Pairing of 10 active spin-½ fermions in an evenly spaced ladder of 10-fold levels: quasi-spin bounds

The model keeps three levels at ε = 0, 1, 2 (in model units), with room for Ω = 5, 5, 5 time-reversed pairs. All 10 spin-½ fermions are paired (seniority 0). With p_j pairs in level j, and S₊ = Σ S_j₊ creating a pair in any state,
H = 2 p₂ + 4 p₃ − G S₊S₋, G = 0.15.
Bound the lowest energy E in this sector.

Bounds are rounded outwards (lower ones down, upper ones up), and the terms that go into them to the safe side. Gaps come from the printed numbers, unless stated otherwise.

The levels are quasi-spins 5/2, 5/2, 5/2, with S_j₊S_j₋ = p_j(Ω_j − p_j + 1). The Fermi sea p = (5, 0, 0) gives E ≤ 0 − 0.15·(5·1) = −0.75. The total quasi-spin is ≤ 15/2, so its Casimir gives S₊S₋ ≤ 5·11 = 55 and E ≥ 0 − 0.15·55 = −8.25. The state φ that attains 55 fills each level to 1/3, and has energy (1/3)·30 − 8.25 ≤ 1.750.

Schur complement. The state φ draws 5 of 15 places without replacement, so its energy variance is (5·10/14)·[100/15 − (30/15)²] ≤ 9.5239. Orthogonal to φ the quasi-spin is ≤ 13/2, so S₊S₋ ≤ 4·10 and H ≥ 0 − 0.15·40 = −6. The lower root of (1.75 − E)(−6 − E) = 9.5239 gives E ≥ −7.079.

Barta. No off-diagonal element of H is positive, so E is at least the least local energy Hψ/ψ of any ψ > 0. With the amplitude Π x_j^p_j on each placement of the 5 pairs, Hψ/ψ = Σ 2ε_j p_j − G[5 + (Σ p_j/x_j)(Σ (Ω_j − p_j) x_j)]. For x = 1, 0.376, 0.232, the five lowest of the 21 fillings p and the highest are
(0, 5, 0): 10 − 0.15·(5 + 13.2979·6.16) ≥ −3.038
(5, 0, 0): 0 − 0.15·(5 + 5·3.04) ≥ −3.030
(0, 0, 5): 20 − 0.15·(5 + 21.5518·6.88) ≥ −2.992
(0, 4, 1): 12 − 0.15·(5 + 14.9487·6.304) ≥ −2.886
(0, 1, 4): 18 − 0.15·(5 + 19.901·6.736) ≥ −2.858
(2, 0, 3): 12 − 0.15·(5 + 14.9311·5.344) ≥ −0.719
So E ≥ −3.038.

Two-level pieces. Write H as a sum of two pieces, each with one step of the spectrum and a share of G, so that E is at least the sum of their minima. With q pairs above level k, a piece is tridiagonal in q, for two quasi-spins that Perron–Frobenius makes maximal.
k | piece | quasi-spins | q | lowest ≥
1 | 2 q − 0.1155 S₊S₋ | 5/2, 5 | 0 to 5 | −1.7305
2 | 2 q − 0.0345 S₊S₋ | 5, 5/2 | 0 to 5 | −1.1279
Piece 1 has diagonal (−0.5775, −0.079, 0.8815, 2.304, 4.1885, 6.535) and off-diagonal −0.1155·(√50, 12, √216, √224, √150). Shifted by 1.7305, its pivots are 1.15, 1.07, 0.822, 0.528, 0.257, 0.47 > 0.
Piece 2 has diagonal (−1.035, 0.8615, 2.896, 5.0685, 7.379, 9.8275) and off-diagonal −0.0345·(√150, √224, √216, 12, √50). Shifted by 1.1279, its pivots are 0.0929, 0.0676, 0.0784, 2.92, 8.45, 11 > 0.
Summing both, E ≥ −2.859.

Cauchy–Schwarz. With weights w = 0.448, 0.347, 0.205 of sum 1, S₊S₋ ≤ Σ S_j₊S_j₋/w_j, so H ≥ Σ f_j(p_j) with convex f_j:
f₁ = −(0.15/0.448) p(6 − p), increments −1.674, −1.004, −0.335, 0.335, 1.004
f₂ = 2 p − (0.15/0.347) p(6 − p), increments −0.161, 0.703, 1.568, 2.432, 3.297
f₃ = 4 p − (0.15/0.205) p(6 − p), increments 0.341, 1.805, 3.268, 4.732, 6.195
The 5 smallest increments end at 0.335 (next: 0.341) and give p = (4, 1, 0), so E ≥ −2.6786 − 0.1614 + 0 ≥ −2.840.

The projected BCS state (S₁₊ + 0.3 S₂₊ + 0.15 S₃₊)⁵|0⟩/5! has a squared norm of about 5.38, the t⁵ coefficient of (1 + t)⁵ (1 + 0.09 t)⁵ (1 + 0.0225 t)⁵. It has ⟨p⟩ ≈ 3.86, 0.897, 0.245 and, from unrounded values, Σ 2ε_j⟨p_j⟩ ≤ 2.77632 and ⟨S₊S₋⟩ ≥ 32.59631, so E ≤ 2.77632 − 0.15·32.59631 ≤ −2.1131. Barta's least and greatest local energies Hψ/ψ for a converged ψ > 0 (21 components, 10 ms) give −2.1376 ≤ E ≤ −2.1375, with ⟨p⟩ ≈ 3.88, 0.875, 0.246. That upper bound is a gain of 1.3875 on the sea, of which this projected state misses 1.8%.

The column G = 0.15 gives the gap from each lower bound above to −2.1375, as a share of that gain. The other two use their own gains, and retuned, unrounded bounds.
method | G = 0.0375 | G = 0.15 | G = 0.6 | time
Casimir | 5643% | 441% | 43% | <1 ms
Schur | 6736% | 356% | 12% | 1 ms
Barta | 326% | 65% | 1.9% | 20 ms
two-level pieces | 44% | 52% | 1.6% | 9 ms
Cauchy–Schwarz | 0.44% | 51% | 25% | 30 ms